A parabolic quantum dot with Rashba coupling in a magnetic field

An electron in the continuum plane has H = ½π² + 1.125r² + ½(σ_xπ_y − σ_yπ_x) + σ_z, with π = p + 2(−y, x) for a field B = 4, Pauli matrices σ and ħ = m = e = 1. Enclose E, the lowest level with J = L_z + σ_z/2 = 3/2.

Bounds, including intermediate ones, are rounded outwards (lower ones down, upper ones up). Relative gaps and percentages come from the printed numbers.

The Fock–Darwin frequencies are Ω = √(2.25 + 4) = 2.5 and Ω ± B/2 = 4.5 and 0.5. With n₊ and n₋ circular quanta, L_z = n₊ − n₋ and the energy is 2.5 + 4.5n₊ + ½n₋ + σ_z. The coupling raises n₊ while turning ↑ to ↓, with the squared element (0.5·4.5)²(n₊ + 1)/2.5 = 2.025(n₊ + 1), and raises n₋ while turning ↓ to ↑, with 0.025(n₋ + 1). The sector is a chain with energies aᵢ and bonds bᵢ from i to i + 1:
i | n₊, n₋, spin | aᵢ | bᵢ²
0 | 1, 0, ↑ | 8 | 4.05
1 | 2, 0, ↓ | 10.5 | 0.025
2 | 2, 1, ↑ | 13 | 6.075
3 | 3, 1, ↓ | 15.5 | 0.05
4 | 3, 2, ↑ | 18 | 8.1
5 | 4, 2, ↓ | 20.5 | 0.075

Read as a gauge field, the coupling costs 0.25, and the diamagnetic inequality gives H ≥ 1.5 − 0.25 − 1 = 0.25. Completing a square on each mode instead leaves 2.5 + 1 − 0.45 for ↑ and 2.5 − 1 − 0.05 for ↓, so H ≥ 1.45.

Cutting the chain gives upper bounds. For lower bounds, Cauchy–Schwarz trades each bond b of the tail for shifts −w and −b²/w of its two sites. If the tail then stays above ε, there are at most as many levels below ε as negative pivots dᵢ = aᵢ − ε − bᵢ²/dᵢ₊₁.

Keep 3 sites, with w alternating between 0.71 and 0.005 from b₂ on. Site 3 becomes 15.5 − 0.005 − 6.075/0.71 ≥ 6.93866, and site 4 becomes 18 − 0.71 − 0.05/0.005 ≥ 7.29000. Every two sites these rise by 2.1 and 0. At ε = 6.87983:
  d₂ = 6.12017 − 0.71 ≈ 5.41
  d₁ = 3.62017 − 0.025/5.41 ≈ 3.615549
  d₀ = 1.12017 − 4.05/3.615549 ≈ 0.0000082
With no negative pivots, E ≥ 6.87983. The plain cut at ε = 6.87997 has
  d₂ = 6.12003
  d₁ = 3.62003 − 0.025/6.12003 ≈ 3.6159451
  d₀ = 1.12003 − 4.05/3.6159451 ≈ −0.0000091
With one negative pivot, E ≤ 6.87997.

Keep 4 sites, with w alternating between 0.005 and 0.6 from b₃ on. Site 4 becomes 18 − 0.6 − 0.05/0.005 ≥ 7.400000000, and site 5 becomes 20.5 − 0.005 − 8.1/0.6 ≥ 6.995000000. Every two sites these rise by 0 and 1.6. At ε = 6.879837228:
  d₃ = 8.620162772 − 0.005 ≈ 8.61516277
  d₂ = 6.120162772 − 6.075/8.61516277 ≈ 5.415010686
  d₁ = 3.620162772 − 0.025/5.415010686 ≈ 3.61554597594
  d₀ = 1.120162772 − 4.05/3.61554597594 ≈ 0.00000000075
With no negative pivots, E ≥ 6.879837228. The plain cut at ε = 6.879837312 has
  d₃ = 8.620162688
  d₂ = 6.120162688 − 6.075/8.620163 ≈ 5.4154196
  d₁ = 3.620162688 − 0.025/5.4154196 ≈ 3.6155462406
  d₀ = 1.120162688 − 4.05/3.6155462406 ≈ −0.0000000013
With one negative pivot, E ≤ 6.879837312.

In exact arithmetic, with gaps relative to the oscillator energy 2.5:
sites | first w | lower | upper | relative gap | seconds
1 | 1.2 | 6.7 | 8.1 | 0.56 | 0.03
2 | 0.005 | 6.8797 | 6.8810 | 5.2e-4 | 0.04
3 | 0.71 | 6.87983 | 6.87997 | 5.6e-5 | 0.04
4 | 0.005 | 6.879837228 | 6.879837312 | 3.4e-8 | 0.04

The eigenstate's weights on sites 0 to 3 are about 0.76330, 0.23648, 2.0e-4 and 1.7e-5 (uncertified). They give ⟨σ_z⟩ ≈ 0.527. Second-order perturbation theory from site 0 gives 8 − 4.05/2.5 ≈ 6.380, which is below the best lower bound by 20% of 2.5.

The lowest level at six values of J:
J | without the coupling | lower | upper
3/2 | 8 | 6.87983 | 6.87984
1/2 | 3.5 | 2.85510 | 2.85511
−1/2 | 1.5 | 1.48813 | 1.48814
−3/2 | 2 | 1.97641 | 1.97642
−5/2 | 2.5 | 2.46481 | 2.46482
−7/2 | 3 | 2.95335 | 2.95336
Of these, J = −1/2 is the lowest. Any other J has n₊ ≥ 2 or n₋ ≥ 4, so its quanta carry at least 2. Completing squares with a share 0.2 of that energy absorbs the coupling, and leaves at least 2.5 + 0.8·2 + min(1 − 0.45/0.2, −1 − 0.05/0.2) ≥ 2.850, so J = −1/2 is the ground state.